A trapped particle with a non-parabolic dispersion

(a) A particle on the line has the energy K + 9x², with ħ = 1 and K = 9p⁶/4 + 18p³ + 9p/2, where p is its momentum. Enclose its lowest level, written 9E₀.
(b) As in (a), with K = 36p⁶ + 18p³ + 9p/2.
(c) As in (a), with K = 81p⁶ + 18p³ + 9p/2.

Bounds are rounded outwards (lower ones down, upper ones up). Gaps and percentages come from the rounded numbers as printed.

(a) In momentum space the trap acts as the kinetic energy and K as the potential. Renaming p as x and dividing by 9 gives H = −d²/dx² + V. Here V = x⁶/4 + 2x³ + x/2.

For real W(x), integrating ‖ψ′ + Wψ‖² by parts gives H = A†A + U, with A = d/dx + W and U = V + W′ − W². As A†A ≥ 0, E₀ ≥ inf U, and a number lies under U if the difference can be written with no negative term.

With W = ax³, U = (1/4 − a²)x⁶ + 2x³ + 3ax² + x/2, and inf U is largest near a = 0.209. For W = x³/5,
  W′ = 3x²/5 and W² = x⁶/25
  U = 21x⁶/100 + 2x³ + 3x²/5 + x/2
  U + 455/108 = 21x⁶/100 + 2x³ + 3x²/5 + x/2 + 455/108 = (x + 5/3)²[(21/100)x²(x − 5/3)² + (7/6)(x − 17/21)² + 85/252] + (14/15)(x + 10/9)² ≥ 0
so E₀ ≥ −455/108 > −4.213.

With W = kx³ + bx + a, U = (1/4 − k²)x⁶ − 2bkx⁴ + (2 − 2ak)x³ + (3k − b²)x² + (1/2 − 2ab)x + b − a², and inf U is largest near a = 1.08, b = −0.203 and k = 0.500. For W = x³/2 − x/5 + 27/25,
  W′ = 3x²/2 − 1/5 and W² = x⁶/4 − x⁴/5 + 27x³/25 + x²/25 − 54x/125 + 729/625
  U = x⁴/5 + 23x³/25 + 73x²/50 + 233x/250 − 854/625
  U + 317/200 = (1/5)(x² + 23x/10 + 1)² + (1/500)(x + 3)² + 3/5000 ≥ 0
so E₀ ≥ −317/200 = −1.585.

Upper bound. The mean energy of any trial state is at least E₀. Take ψ = φ = e^(−3(x + 4/3)²/2), so that ψ′/φ = −3x − 4. Averaging over the normalized φ², x is Gaussian with mean −4/3 and variance 1/6, so ⟨x⟩ = −4/3, ⟨x²⟩ = 35/18, ⟨x³⟩ = −82/27 and ⟨x⁶⟩ = 92213/5832. Then
  kinetic = ⟨9x² + 24x + 16⟩ = 35/2 − 32 + 16 = 3/2
  potential = ⟨x⁶/4 + 2x³ + x/2⟩ = 92213/23328 − 164/27 − 2/3 = −65035/23328
and E₀ ≤ 3/2 − 65035/23328 < −1.287.

So −1.585 ≤ E₀ ≤ −1.287, a gap of 9.1% of the zero-point energy (3.26). Numerically (uncertified) E₀ ≈ −1.5397. On the same scale the lower bounds −4.213 and −1.585 miss it by 82% and 1.4%, and the upper by 7.8%.

(b) Here V = 4x⁶ + 2x³ + x/2.

With W = ax³, U = (4 − a²)x⁶ + 2x³ + 3ax² + x/2, and inf U is largest near a = 2.00. For W = x³,
  W′ = 3x² and W² = x⁶
  U = 3x⁶ + 2x³ + 3x² + x/2
  U + 1/16 = 3x⁶ + 2x³ + 3x² + x/2 + 1/16 = (x + 1/4)² + x²(x + 1/2)²[3(x − 1/2)² + 55/38] + (1/19)x²(x + 21/4)² ≥ 0
so E₀ ≥ −1/16 > −0.07.

With W = bx³ + ax, U = (4 − b²)x⁶ − 2abx⁴ + 2x³ + (3b − a²)x² + x/2 + a, and inf U is largest near a = 0.992 and b = 1.32. For W = 5x³/4 + x,
  W′ = 15x²/4 + 1 and W² = 25x⁶/16 + 5x⁴/2 + x²
  U = 39x⁶/16 − 5x⁴/2 + 2x³ + 11x²/4 + x/2 + 1
  U − 7/8 = (1/2)(x + 1/2)² + (39/16)x²(x² − 3/4)² + (37/32)x²(x + 32/37)² + 133x²/9472 ≥ 0
so E₀ ≥ 7/8 > 0.87.

Upper bound. Take ψ = φ = e^(−3(x + 1/6)²/2), so that ψ′/φ = −3x − 1/2. Averaging over the normalized φ², x is Gaussian with mean −1/6 and variance 1/6, so ⟨x⟩ = −1/6, ⟨x²⟩ = 7/36, ⟨x³⟩ = −19/216 and ⟨x⁶⟩ = 4951/46656. Then
  kinetic = ⟨9x² + 3x + 1/4⟩ = 7/4 − 1/2 + 1/4 = 3/2
  potential = ⟨4x⁶ + 2x³ + x/2⟩ = 4951/11664 − 19/108 − 1/12 = 1927/11664
and E₀ ≤ 3/2 + 1927/11664 = 19423/11664 < 1.67.

So 0.87 ≤ E₀ ≤ 1.67, a gap of 39% of the zero-point energy (2.06). Numerically (uncertified) E₀ ≈ 1.490. On the same scale the lower bounds −0.07 and 0.87 miss it by 76% and 30%, and the upper by 8.7%.

(c) Here V = 9x⁶ + 2x³ + x/2.

With W = ax, U = 9x⁶ + 2x³ − a²x² + x/2 + a, and inf U is largest near a = 1.31. For W = 3x/2,
  W′ = 3/2 and W² = 9x²/4
  U = 9x⁶ + 2x³ − 9x²/4 + x/2 + 3/2
  U − 1/5 = 9x⁶ + 2x³ − 9x²/4 + x/2 + 13/10 = (x + 2/3)²[9x²(x − 2/3)² + 8(x − 13/24)² + 71/266] + (1445/1064)(x + 244/765)² ≥ 0
so E₀ ≥ 1/5 = 0.2.

With W = bx³ + ax, U = (9 − b²)x⁶ − 2abx⁴ + 2x³ + (3b − a²)x² + x/2 + a, and inf U is largest near a = 1.46 and b = 1.90. For W = 2x³ + 17x/12,
  W′ = 6x² + 17/12 and W² = 4x⁶ + 17x⁴/3 + 289x²/144
  U = 5x⁶ − 17x⁴/3 + 2x³ + 575x²/144 + x/2 + 17/12
  U − 4/3 = (3/4)(x + 1/3)² + 5x²(x² − 7/10)² + (4/3)x²(x + 3/4)² + 31x²/720 ≥ 0
so E₀ ≥ 4/3 > 1.33.

Upper bound. Take ψ = φ = e^(−3x²/2), so that ψ′/φ = −3x. Averaging over the normalized φ², x is Gaussian with mean 0 and variance 1/6, so ⟨x⟩ = 0, ⟨x²⟩ = 1/6, ⟨x³⟩ = 0 and ⟨x⁶⟩ = 5/72. Then
  kinetic = ⟨9x²⟩ = 3/2
  potential = ⟨9x⁶ + 2x³ + x/2⟩ = 5/8
and E₀ ≤ 3/2 + 5/8 = 17/8 < 2.13.

So 1.33 ≤ E₀ ≤ 2.13, a gap of 35% of the zero-point energy (2.28). Numerically (uncertified) E₀ ≈ 1.918. On the same scale the lower bounds 0.20 and 1.33 miss it by 75% and 26%, and the upper by 9.3%.